Quantum energy of scalar vibrations on a three-dimensional net with coordination 4, 5 and 6 at T = 1/4

The infinite net has sites A, B, C and D in each cell (r₁,r₂,r₃). The bonds are A–C, A–C(0,0,−1), A–D, A–D(0,0,−1), B–B(1,0,0), B–C(0,−1,0), B–D, B–D(0,0,−1), C–C(1,0,0), D–D(1,0,0) and their translates, where a bare letter means cell 0. Each site has one displacement u, with mass 1 on A, C, D and 4 on B. Bonds have energy ½κ(u − u′)², with κ = 1 on every bond. With ħ and Boltzmann's constant 1, bound W, the excess of the quantum over the classical mean energy per mode.

Bounds are rounded outwards (lower ones down, upper ones up), and the gaps between them come from the printed numbers.

W is the mean of g = T(y coth y − 1), y = 2√x, over the eigenvalues x = ω² of D, the matrix of force constants with each row divided by the mass of its site. As a sum of 2Tx/(x + ν²) over Matsubara frequencies ν, g(x) has derivatives of alternating sign. The absolute entries of D map the site weights (4, 1, 4, 7) to (38, 25/4, 37, 66), at most 19/2 times as much, so x ≤ 19/2.

Site A has four springs to mass 1, so Dᵢᵢ = 4 and (D²)ᵢᵢ = 4² + 4×1 = 20.
Site B has two springs to mass 4 and three springs to mass 1, so Dᵢᵢ = 5/4 and (D²)ᵢᵢ = (5/4)² + 2×1/16 + 3×1/4 = 39/16.
Site C has one spring to mass 4 and four springs to mass 1, so Dᵢᵢ = 5 and (D²)ᵢᵢ = 5² + 1/4 + 4×1 = 117/4.
Site D has two springs to mass 4 and four springs to mass 1, so Dᵢᵢ = 6 and (D²)ᵢᵢ = 6² + 2×1/4 + 4×1 = 81/2.

For k = 0, 1, …, the moments mₖ = ⟨xᵏ⟩ begin 1, 65/16, 1475/64, 38591/256, 1085651/1024, 31925955/4096. The means of (19/2 − x)xᵏ begin 87/16, 995/64, 17459/256, 380807/1024, 9328783/4096.

A Gauss, Radau or Lobatto rule replaces the spectrum by a few weighted nodes with the same moments up to order K, fixing none, one or both ends of x's range as nodes. The others are the roots of a polynomial that is orthogonal under the weight which vanishes at those ends. The rule integrates a Hermite interpolant of g, whose remainder has one sign, so rules with a node at 0 give lower bounds and the others upper bounds.
K = 1: Lobatto gives (87/152) g(0) + (65/152) g(19/2), so W ≥ 0.552.
   Gauss gives g(65/16), so W ≤ 0.759.
K = 2: Radau gives (67/236) g(0) + (169/236) g(295/52), so W ≥ 0.673.
   Radau gives 0.8188 g(995/348) + 0.181199 g(19/2) ≈ 0.4892 + 0.2339, so W ≤ 0.724.
K = 3: Lobatto gives 0.1993 g(0) + 0.6931 g(4.387) + 0.1076 g(19/2) ≈ 0 + 0.5529 + 0.1389, so W ≥ 0.691.
   Gauss, from the roots of 13400x² − 116978x + 166395, gives 0.5587 g(1.789) + 0.4413 g(6.941) ≈ 0.238 + 0.471, so W ≤ 0.709.
K = 4: Radau, from the roots of 221860x² − 2274265x + 4669581, gives 0.1164 g(0) + 0.54382 g(2.8401) + 0.33977 g(7.4108) ≈ 0 + 0.32337 + 0.37755, so W ≥ 0.7009.
   Radau, from the roots of 2115632x² − 15758504x + 18521571, gives 0.46764 g(1.4625) + 0.4778 g(5.986) + 0.05458 g(19/2) ≈ 0.1704 + 0.4651 + 0.0705, so W ≤ 0.7060.

Gaps are relative to the last row's midpoint, W ≈ 0.704, and some odd K are skipped.
K | W ≥ | W ≤ | gap/W
5 | 0.7028 | 0.7047 | 0.27%
6 | 0.70370 | 0.70432 | 0.088%
7 | 0.70394 | 0.70417 | 0.033%
8 | 0.704049 | 0.704126 | 0.011%
10 | 0.704086 | 0.704097 | 0.0016%
12 | 0.7040918 | 0.7040932 | 0.00020%
13 | 0.70409224 | 0.70409274 | 7.1×10⁻⁵%
These rules and 16 exact moments took 0.2 s. The Wigner–Kirkwood series begins 65/48 − 295/144 + 5513/1080 − 155093/10800 ≈ −9.950, with growing terms. At K = 8, knowing only x ≤ 19 gives W ≤ 0.704150, and having no ceiling W ≤ 0.704169, which multiply the gap by 1.3 and 1.6.

Taking diagonal elements on A alone, with moments 1, 4, 20, 118, 780, 11103/2, …, bounds its kinetic energy per coordinate: 0.48569941 ≤ ⟨p²/2m⟩ ≤ 0.48569956, where classically it is 1/8.